Consistent marginals for the spin-(1, ½) Ising–Heisenberg two-leg ladder with biquadratic exchange

Each cell n ∈ ℤ has spins aₙ and bₙ of lengths 1 and ½ (ħ = 1), and

H = Σₙ [aᶻₙaᶻₙ₊₁ + bᶻₙbᶻₙ₊₁ + aₙ·bₙ − 0.5 (aₙ·aₙ₊₁)²].

Bound the ground-state energy per cell, e, by requiring a cluster's density matrix to look translation invariant.

Gaps and percentages come from the printed, rounded numbers, unless stated otherwise.

On the consecutive sites a₁, b₁, a₂, b₂, a₃ (written a₁…a₃), sharing each term equally among its copies gives

K = (1/2) (aᶻ₁aᶻ₂ + aᶻ₂aᶻ₃ + a₁·b₁ + a₂·b₂) + bᶻ₁bᶻ₂ − (1/4) [(a₁·a₂)² + (a₂·a₃)²],

whose translates add up to H. The lowest sectors of K begin at −2.508 for total Sᶻ = 0 (26 states), −3.0320 for ±1 (22) and −2.022 for ±2 (13). So e ≥ −3.0320 (bounds are verified and rounded outwards). Averaged over translations, the true state has the same reduced density matrix (marginal) on a₁b₁a₂ and a₂b₂a₃, and minimizing ⟨K⟩ under that condition raises the bound to −2.9583. To see what matters, each row below requires one more operator to have the same mean on all its copies in the cluster. Each was picked for its gain and simplicity, from up to 13 tried at that step.

operator | copies' means in the previous optimal density matrix | e ≥ | part of the full gain so far | lost if only this row is dropped (from unrounded values)
bᶻₙaᶻₙ₊₁ | 0.387, 0.437 | −3.0086 | 32% | 13%
aᶻₙbᶻₙ | −0.467, −0.423 | −2.9786 | 72% | 8%
(aᶻₙ)² | 0.928, 0.937, 0.982 | −2.9688 | 86% | 0.8%
aₙ·bₙ | −0.727, −0.671 | −2.9626 | 94% | 4%
(aᶻₙ)²bˣₙaˣₙ₊₁ + (aᶻₙ)²bʸₙaʸₙ₊₁ | 0.024, 0.014 | −2.9615 | 96% | 1%
aˣₙbˣₙ(aᶻₙ₊₁)² + aʸₙbʸₙ(aᶻₙ₊₁)² | −0.213, −0.217 | −2.9608 | 97% | 1%
{bₙ·aₙ, aₙ·aₙ₊₁} (anticommutator) | 1.31, 1.40 | −2.9601 | 98% | 1%

The multipliers of these conditions add terms that cancel between translates. Rounded, they give the certificate

K′ = 0.5 aᶻ₁aᶻ₂ + 0.5 aᶻ₂aᶻ₃ + bᶻ₁bᶻ₂ + a₂·b₂ − 0.25 (a₁·a₂)² − 0.25 (a₂·a₃)² − 0.85 bᶻ₁aᶻ₂ + 0.85 bᶻ₂aᶻ₃ − 1.05 aᶻ₁bᶻ₁ + 1.05 aᶻ₂bᶻ₂ + 0.05 (aᶻ₁)² − 0.15 (aᶻ₂)² + 0.1 (aᶻ₃)² + 0.15 [(aᶻ₁)²bˣ₁aˣ₂ + (aᶻ₁)²bʸ₁aʸ₂] − 0.15 [(aᶻ₂)²bˣ₂aˣ₃ + (aᶻ₂)²bʸ₂aʸ₃] + 0.35 [aˣ₁bˣ₁(aᶻ₂)² + aʸ₁bʸ₁(aᶻ₂)²] − 0.35 [aˣ₂bˣ₂(aᶻ₃)² + aʸ₂bʸ₂(aᶻ₃)²].

The multiplier of {bₙ·aₙ, aₙ·aₙ₊₁} rounds to zero. The lowest sectors of K′ begin at −2.934 for total Sᶻ = 0, −2.96293 for ±1 and −2.819 for ±2. So e ≥ −2.9630. The last row's −2.9601 uses the multipliers before rounding, and the full −2.9583 uses all the conditions, in separate certificates.

Matrix-product states of bond dimension χ give e ≤ −2.905 (χ = 2), −2.9463 (χ = 4), −2.9469 (χ = 8) and −2.9470 (χ = 16 to 32). The best product state found has −2.7500, so the correlation energy is about 0.1970. The table's three lower bounds impose no condition, equal means for the terms of H, and equal marginals. The gap from the third to −2.9470 is given relative to the correlation energy.

best cluster tried of each length | states | no condition | terms of H | marginals | gap | time
a₁…b₂ | 36 | −3.310 | −3.310 | −3.310 | 184% | 0.05 s
a₁…a₃ | 108 | −3.0320 | −3.015 | −2.9583 | 5.7% | 0.1 s
b₁…a₄ | 216 | −3.037 | −3.015 | −2.9527 | 2.9% | 0.2 s
b₁…b₄ | 432 | −3.020 | −3.002 | −2.9506 | 1.8% | 0.5 s

Hence −2.9506 ≤ e ≤ −2.9470. The lower bound comes from the marginals on b₁…b₄, by a separate certificate that is not printed. On b₁…b₄, operators outside H close 93% of the gap left at −3.002.

uncertified mean (a selection) | optimum on 5 spins | on 7 | trial state
aᶻₙaᶻₙ₊₁ | −0.886 | −0.897 | −0.903
bᶻₙbᶻₙ₊₁ | −0.223 | −0.226 | −0.227
aₙ·bₙ | −0.691 | −0.681 | −0.681
(aₙ·aₙ₊₁)² | 2.316 | 2.293 | 2.272
bᶻₙaᶻₙ₊₁ | 0.434 | 0.440 | 0.445
aᶻₙbᶻₙ | −0.458 | −0.463 | −0.467
(aᶻₙ)² | 0.945 | 0.952 | 0.956
(aᶻₙ)²bˣₙaˣₙ₊₁ + (aᶻₙ)²bʸₙaʸₙ₊₁ | 0.013 | 0.005 | 0.003

The optimum has entropy 1.27 bits on a₁…a₃ but 1.46 on a₁b₁a₂, a drop that no translation-invariant state can have. On b₁…b₄ the drop is 0.20 bits.

With coefficient g on O = (aₙ·aₙ₊₁)², equal marginals within b₁…b₄ and freshly optimized trial states with χ ≤ 16 give:

g | e ≥ | e ≤ | product state | gap | ⟨O⟩ at the optimum | in the trial state
−0.25 | −2.39800 | −2.39738 | −2.25000 | 0.42% | 2.123 | 2.118
−0.5 | −2.9506 | −2.9470 | −2.7500 | 1.8% | 2.293 | 2.272
−0.75 | −3.543 | −3.530 | −3.250 | 4.6% | 2.440 | 2.387
−1 | −4.169 | −4.138 | −3.750 | 8.0% | 2.568 | 2.472
−1.5 | −5.504 | −5.404 | −4.750 | 15% | 2.756 | 2.582